3 to 15 fermions held together by a Gaussian well in two dimensions

N identical fermions move in the two-dimensional continuum at zero total momentum, with H = Σpᵢ²/2m + Σv(rᵢⱼ) over all pairs and v(r) = −8 exp(−r²). Units are ħ = m = 1. All have the same spin. Bound the bottom E of the spectrum for N = 3, 6, 10 and 15.

Bounds are rounded outwards (lower ones down, upper ones up), with each boson energy in the summary rounded up. Gaps come from the printed numbers.

Pairs. At zero total momentum H is the sum over pairs of ap² + v with a = 2/N (Hall–Post), so an even pair is above that operator's lowest even level, and an odd pair above its lowest odd one (0 if there is none). Here every pair is odd.
Stars. H is also half the sum, over each choice of a central particle, of the others moving independently around it in ap² + v with a = 1/(N − 1) (Lévy-Leblond). They must fill its levels by Pauli's rule. Let Fₙ be the sum of the lowest n states; labels such as 1p count the levels within a partial wave. A spin state with n particles then contributes [(N − n)Fₙ + nFₙ₋₁]/2.
Upper bounds come from determinants of oscillator orbitals, the lowest being exp(−r²/2s), filled in the order x, y, xx, xy, …. With Q quanta, their internal kinetic energy is (Q + (N − 1))/2s, and their potential energy is a sum of Talmi integrals Iₖ, the means of v in the densities r²ᵏ exp(−r²/2s). As v is concave in r², any tangent α + λr² lies above it, and that solvable problem bounds E from the same side (envelope theory).

N = 3. At a = 2/3 the even and odd levels are at least −4.073 and −1.011. So E ≥ 3 × (−1.011) ≥ −3.04. At a = 1/2 the lowest states are at or above −4.517 (1s) and −1.651 (1p ×2), so E ≥ 1.5 F₂ = 1.5 × (−6.168) ≥ −9.26. The determinant has Q = 2 and ⟨H⟩ = 2/s + 3I₁. At s = 0.283, I₀, I₁, … ≈ −5.10856, −3.26217, so ⟨H⟩ ≈ 7.0671 − 9.7865 and E ≤ −2.71. The tangent at r = 0.954 has α ≈ −6.150 and λ ≈ 3.220, so E ≤ 3α + 4√(6λ) ≤ −0.86.

N = 6. At a = 1/3 the even and odd levels are at least −5.077 and −2.545. So E ≥ 15 × (−2.545) ≥ −38.18. At a = 1/5 the lowest states are at or above −5.675 (1s), −3.574 (1p ×2), −1.942 (2s) and −1.732 (1d ×2), so E ≥ 3 F₅ = 3 × (−16.497) ≥ −49.50. The determinant has Q = 8 and ⟨H⟩ = 6.5/s + 15I₁ − 9I₂ + 9I₃. At s = 0.192, I₀, I₁, … ≈ −5.780, −4.177, −3.018, −2.180, so ⟨H⟩ ≈ 33.854 − 55.113 and E ≤ −21.25. The tangent at r = 0.887 has α ≈ −6.5083 and λ ≈ 3.6425, so E ≤ 15α + 13√(12λ) ≤ −11.67.

N = 10. At a = 1/5 the even and odd levels are at least −5.675 and −3.574. So E ≥ 45 × (−3.574) ≥ −160.9. At a = 1/9 the lowest states are at or above −6.228 (1s), −4.576 (1p ×2), −3.171 (2s), −3.055 (1d ×2), −1.919 (2p ×2) and −1.683 (1f ×2), so E ≥ 5 F₉ = 5 × (−30.182) ≥ −151.0. The determinant has Q = 20 and ⟨H⟩ = 14.5/s + 45I₁ − 55I₂ + 85I₃ − 60I₄ + 30I₅. At s = 0.146, I₀, I₁, … ≈ −6.1920, −4.7925, −3.7094, −2.8710, −2.2222, −1.7199, so ⟨H⟩ ≈ 99.32 − 173.95 and E ≤ −74.6. The tangent at r = 0.859 has α ≈ −6.647 and λ ≈ 3.825, so E ≤ 45α + 29√(20λ) ≤ −45.4.

N = 15. At a = 2/15 the even and odd levels are at least −6.070 and −4.287. So E ≥ 105 × (−4.287) ≥ −450.2. At a = 1/14 the lowest states are at or above −6.561 (1s), −5.198 (1p ×2), −3.989 (2s), −3.916 (1d ×2), −2.871 (2p ×2), −2.721 (1f ×2), −1.928 (3s), −1.853 (2d ×2) and −1.624 (1g ×2), so E ≥ 7.5 F₁₄ = 7.5 × (−47.220) ≥ −354.2. The determinant has Q = 40 and ⟨H⟩ = 27/s + ⟨V⟩. At s = 0.119, ⟨H⟩ ≈ 226.9 − 415.0 and E ≤ −188.1. The tangent at r = 0.844 has α ≈ −6.719 and λ ≈ 3.924, so E ≤ 105α + 54√(30λ) ≤ −119.6.

Summary. The first bound puts every pair in the even level. The gap is between the best lower bound and the upper one, relative to the size of the lower bound.
N | no Pauli rule | parity | stars | upper bound | gap
3 | −12.22 | −3.04 | −9.26 | −2.71 | 11% (parity)
6 | −76.16 | −38.18 | −49.50 | −21.25 | 44% (parity)
10 | −255.4 | −160.9 | −151.0 | −74.6 | 51% (stars)
15 | −637.4 | −450.2 | −354.2 | −188.1 | 47% (stars)
Subtracting the energy of a Gaussian state of as many bosons proves that antisymmetry costs at least −3.04 + 12.14 = 9.10 for N = 3, −38.18 + 76.01 = 37.83 for N = 6, −151.0 + 255.1 = 104.1 for N = 10 and −354.2 + 637.1 = 282.9 for N = 15.